Rotating before bounding: five Pauli strings on three qubits

Each site has a spin ½ with Pauli matrices X, Y, Z, and a string is a product of these. Enclose the lowest eigenvalue E₀ of
  (a) H = 2Z₂ + 3X₁X₂ − X₁Y₂ − 2Y₂Z₃ − 3Z₁Y₂Y₃
  (b) H = −4Z₂ − 4X₁X₂ + 2X₁Y₂ − 4Y₂Z₃ + 3Z₁Y₂Y₃
  (c) H = 2Z₂ + 3X₁X₂ − 3X₁Y₂ + Y₂Z₃ − 2Z₁Y₂Y₃
  (d) H = 3Z₂ + 2X₁X₂ + 2X₁Y₂ + 2Y₂Z₃ − 2Z₁Y₂Y₃

Bounds, including intermediate ones, are rounded outwards (lower ones down, upper ones up). Percentages come from the rounded numbers as printed.

(a) A sum Σ aP of mutually anticommuting strings squares to Σ a², so it is at least −√(Σ a²). Splitting the terms into such groups,
  3X₁X₂ + 2Z₂ − 2Y₂Z₃ ≥ −√(9 + 4 + 4) = −√17
  −X₁Y₂ − 3Z₁Y₂Y₃ ≥ −√(1 + 9) = −√10
and E₀ ≥ −√10 − √17 ≥ −7.2854.

A unitary U = exp(iθG/2) keeps the spectrum but changes this bound, so G and θ can be chosen to improve it. A string P that anticommutes with G becomes U†PU = cP + i·sPG, where c = cos θ and s = sin θ. G = X₁Y₂ with c = 0.6, s = 0.8 sends
  2Z₂ → 1.2Z₂ + 1.6X₁X₂, 3X₁X₂ → 1.8X₁X₂ − 2.4Z₂, −3Z₁Y₂Y₃ → −1.8Z₁Y₂Y₃ + 2.4Y₁Y₃
and gives H′ = −1.2Z₂ + 3.4X₁X₂ − X₁Y₂ − 2Y₂Z₃ − 1.8Z₁Y₂Y₃ + 2.4Y₁Y₃.

Grouping again,
  3.4X₁X₂ − 2Y₂Z₃ + 2.4Y₁Y₃ ≥ −4.618
  −1.2Z₂ − X₁Y₂ − 1.8Z₁Y₂Y₃ ≥ −2.384
so E₀ ≥ −7.002.

For an upper bound, use the original H and take the state (unnormalized, with Z = 1 on ↑):
  (2 + i)|↑↑↑⟩ + (−2 − i)|↑↑↓⟩ − 3|↑↓↑⟩ − 3|↑↓↓⟩ + (2 + i)|↓↑↑⟩ + (2 + i)|↓↑↓⟩ − 3|↓↓↑⟩ + 3|↓↓↓⟩ on sites 1, 2 and 3, with ⟨Z₂⟩ = −2/7, ⟨X₁X₂⟩ = −6/7, ⟨X₁Y₂⟩ = ⟨Y₂Z₃⟩ = 3/7, ⟨Z₁Y₂Y₃⟩ = 6/7
This gives ⟨H⟩ = 2·(−2/7) + 3·(−6/7) − 3/7 − 2·(3/7) − 3·(6/7) = −7.

Hence −7.002 ≤ E₀ ≤ −7, a gap of 0.029% of the trial energy's depth below the spectrum's mean (at 0). Numerically (uncertified) E₀ ≈ −7.00000, so the lower bound has all of the slack.

(b) Grouping the terms,
  −4X₁X₂ − 4Z₂ − 4Y₂Z₃ ≥ −√(16 + 16 + 16) = −4√3
  2X₁Y₂ + 3Z₁Y₂Y₃ ≥ −√(4 + 9) = −√13
and E₀ ≥ −4√3 − √13 ≥ −10.5338.

G = X₁Y₂ with c = 0.6, s = 0.8 sends
  −4Z₂ → −2.4Z₂ − 3.2X₁X₂, −4X₁X₂ → −2.4X₁X₂ + 3.2Z₂, 3Z₁Y₂Y₃ → 1.8Z₁Y₂Y₃ − 2.4Y₁Y₃
and gives H′ = 0.8Z₂ − 5.6X₁X₂ + 2X₁Y₂ − 4Y₂Z₃ + 1.8Z₁Y₂Y₃ − 2.4Y₁Y₃.

Grouping again,
  −5.6X₁X₂ − 4Y₂Z₃ − 2.4Y₁Y₃ ≥ −7.289
  0.8Z₂ + 2X₁Y₂ + 1.8Z₁Y₂Y₃ ≥ −2.808
so E₀ ≥ −10.097.

For an upper bound, use the original H and take the state:
  2|↑↑↑⟩ + 2|↑↑↓⟩ + (−1 + i)|↑↓↑⟩ + (1 − i)|↑↓↓⟩ − 2|↓↑↑⟩ + 2|↓↑↓⟩ + (1 − i)|↓↓↑⟩ + (1 − i)|↓↓↓⟩ on sites 1, 2 and 3, with ⟨Z₂⟩ = 1/3, ⟨X₁X₂⟩ = ⟨Y₂Z₃⟩ = 2/3, ⟨X₁Y₂⟩ = ⟨Z₁Y₂Y₃⟩ = −2/3
This gives ⟨H⟩ = −4·(1/3) − 4·(2/3) + 2·(−2/3) − 4·(2/3) + 3·(−2/3) = −10.

Hence −10.097 ≤ E₀ ≤ −10, a gap of 0.97% of the trial energy's depth below the spectrum's mean (at 0). Numerically E₀ ≈ −10.0499, so the upper bound has 51% of the slack.

(c) Grouping the terms,
  3X₁X₂ + 2Z₂ − 3X₁Y₂ ≥ −√(9 + 4 + 9) = −√22
  Y₂Z₃ − 2Z₁Y₂Y₃ ≥ −√(1 + 4) = −√5
and E₀ ≥ −√5 − √22 ≥ −6.9265.

G = X₁Y₂ with c = 0.6, s = −0.8 sends
  2Z₂ → 1.2Z₂ − 1.6X₁X₂, 3X₁X₂ → 1.8X₁X₂ + 2.4Z₂, −2Z₁Y₂Y₃ → −1.2Z₁Y₂Y₃ − 1.6Y₁Y₃
and gives H′ = 3.6Z₂ + 0.2X₁X₂ − 3X₁Y₂ + Y₂Z₃ − 1.2Z₁Y₂Y₃ − 1.6Y₁Y₃.

Grouping again,
  0.2X₁X₂ + Y₂Z₃ − 1.6Y₁Y₃ ≥ −1.898
  3.6Z₂ − 3X₁Y₂ − 1.2Z₁Y₂Y₃ ≥ −4.838
so E₀ ≥ −6.736.

For an upper bound, use the original H and take the state:
  (4 + 3i)|↑↑↑⟩ + (4 + 3i)|↑↑↓⟩ + 7|↑↓↑⟩ − 7|↑↓↓⟩ + (−4 − 3i)|↓↑↑⟩ + (4 + 3i)|↓↑↓⟩ − 7|↓↓↑⟩ − 7|↓↓↓⟩ on sites 1, 2 and 3, with ⟨Z₂⟩ = −12/37, ⟨X₁X₂⟩ = −28/37, ⟨X₁Y₂⟩ = 21/37, ⟨Y₂Z₃⟩ = −21/37, ⟨Z₁Y₂Y₃⟩ = 28/37
This gives ⟨H⟩ = 2·(−12/37) + 3·(−28/37) − 3·(21/37) − 21/37 − 2·(28/37) = −248/37 ≤ −6.7027.

Hence −6.736 ≤ E₀ ≤ −6.7027, a gap of 0.50% of the trial energy's depth below the spectrum's mean (at 0). Numerically E₀ ≈ −6.7082, so the lower bound has 83% of the slack.

(d) Grouping the terms,
  2X₁X₂ + 3Z₂ + 2X₁Y₂ ≥ −√(4 + 9 + 4) = −√17
  2Y₂Z₃ − 2Z₁Y₂Y₃ ≥ −√(4 + 4) = −2√2
and E₀ ≥ −2√2 − √17 ≥ −6.9516.

G = X₁X₂ with c = 0.6, s = −0.8 sends
  3Z₂ → 1.8Z₂ + 2.4X₁Y₂, 2X₁Y₂ → 1.2X₁Y₂ − 1.6Z₂, 2Y₂Z₃ → 1.2Y₂Z₃ − 1.6X₁Z₂Z₃
and gives H′ = 0.2Z₂ + 3.6X₁Y₂ + 2X₁X₂ + 1.2Y₂Z₃ − 1.6X₁Z₂Z₃ − 2Z₁Y₂Y₃.

Grouping again,
  2X₁X₂ + 0.2Z₂ + 1.2Y₂Z₃ ≥ −2.341
  3.6X₁Y₂ − 1.6X₁Z₂Z₃ − 2Z₁Y₂Y₃ ≥ −4.419
so E₀ ≥ −6.76.

For an upper bound, use the original H and take the state:
  (3 − 3i)|↑↑↑⟩ + (−3 + 3i)|↑↑↓⟩ − 7|↑↓↑⟩ − 7|↑↓↓⟩ + (3 − 3i)|↓↑↑⟩ + (3 − 3i)|↓↑↓⟩ − 7|↓↓↑⟩ + 7|↓↓↓⟩ on sites 1, 2 and 3, with ⟨Z₂⟩ = −31/67, ⟨X₁X₂⟩ = ⟨X₁Y₂⟩ = ⟨Y₂Z₃⟩ = −42/67, ⟨Z₁Y₂Y₃⟩ = 42/67
This gives ⟨H⟩ = 3·(−31/67) + 2·(−42/67) + 2·(−42/67) + 2·(−42/67) − 2·(42/67) = −429/67 ≤ −6.4029.

Hence −6.76 ≤ E₀ ≤ −6.4029, a gap of 5.6% of the trial energy's depth below the spectrum's mean (at 0). Numerically E₀ ≈ −6.4031, so the lower bound has over 99% of the slack.